The mixture A₃B₂ in a one-dimensional trap, with contact forces

Three bosons A of mass 1 and two bosons B of mass 2 move in ℝ, each with p²/2m + ½mx² (ħ = ω = 1). A pair at distance r has V = 0 for AA, V = −4δ(r) for AB and V = −δ(r) for BB. E is the ground-state energy.

Bounds, including those on the pairs' levels, are rounded outwards (lower ones down, upper ones up). The gap and percentages come from the printed numbers.

The total mass is 3 + 4 = 7. Post's identity makes H − 1/2 a sum of pair terms ½wp² + ½kr² + V, with k = mm′/7 and w = (m + m′)²/(7mm′). For gδ(r) the lowest level is η√(wk), where 2Γ(¾ − η/2)/Γ(¼ − η/2) = −γ and γ = g/(w³k)^¼.
pair | number | k | w | √(wk) | γ | η | level ≥
AA | 3 | 1/7 | 4/7 | 0.2857 | 0 | 0.5000 | 0.1428
AB | 6 | 2/7 | 9/14 | 0.42857143 | −7.620634755 | −29.03273442 | −12.4427
BB | 1 | 4/7 | 4/7 | 0.5714 | −1.750 | −1.4589 | −0.8337
So E ≥ 0.5 + 3 × 0.1428 − 6 × 12.4427 − 0.8337 = −74.5615.

The internal kinetic energy of A₃ and B₂ can be reshared, since any normalized mix of pᵢ − P/N, pⱼ − P′/N′ and two species' relative momentum is conjugate to r, with P and P′ their total momenta. A share s from N bosons of total mass M gives like pairs w = 4s/M, and n unlike pairs √w = Σ√(s(N − 1)²/Mn) + √((M + M′)²/7MM′n). A gives 0.001 (was 3/7) to AA and 0.999 (was 4/7) to AB; B gives 0.797 (was 3/7) to AB and 0.203 (was 4/7) to BB (50 ms to optimize).
pair | w, rounded down | √(wk) | γ | η | level ≥
AA | 0.001 × 4/3 ≥ 0.0013333 | 0.01380 | 0 | 0.5000 | 0.0069
AB | [√(0.999 × 2/9) + √(0.797 × 1/24) + √(7/72)]² ≥ 0.93162 | 0.515924 | −5.7696292 | −16.636812 | −8.5834
BB | 0.203 × 1 ≥ 0.20300 | 0.3406 | −3.8031 | −7.2146 | −2.4573
Now E ≥ 0.5 + 3 × 0.0069 − 6 × 8.5834 − 2.4573 = −53.4370.

From above take exp(−½Σar²), with a = 2.6 for AA, 12 for AB and 13 for BB. A pair has ⟨r²⟩ = (1/2)R and ⟨δ⟩ = 1/√(πR), where R is its resistance in a network of conductances a. Modes within A have stiffness 3 × 2.6 + 2 × 12 = 31.8 and within B have stiffness 3 × 12 + 2 × 13 = 62. Energies are rounded up.
pair | R | (1/4)a(1/m + 1/m′) | (1/4)kR | ⟨V⟩ | all such pairs
AA | 2/31.8 ≈ 0.06289 | 1.3000 | 0.0023 | 0 | 3.9069
AB | (2/3)/31.8 + (1/2)/62 + 1/72.00 ≈ 0.042918 | 4.5000 | 0.0031 | −10.8934 | −38.3418
BB | 2/62 ≈ 0.032258 | 3.2500 | 0.0047 | −3.1412 | 0.1135
With the centre of mass, E ≤ −33.8214.

So −53.4370 ≤ E ≤ −33.8214. The gap 19.6156 is 29% of the trial state's Σ|⟨V⟩| = 68.5, and resharing closed 52% of Post's. Gaussians of the unrounded widths overshoot the reshared levels by totals of 0.0021 for AA, 18.7192 for AB and 0.8941 for BB, leaving 0.0002 for the trial state's extra kinetic energy and rounding.

Changing only AB gives:
V for AB | A's share to AB | Post | reshared | upper
4δ(r) | 0.88 | 3.593 | 3.834 | 9.050
−2δ(r) | 0.998 | −18.529 | −14.165 | −8.804
−8δ(r) | 0.999 | −298.570 | −205.760 | −130.755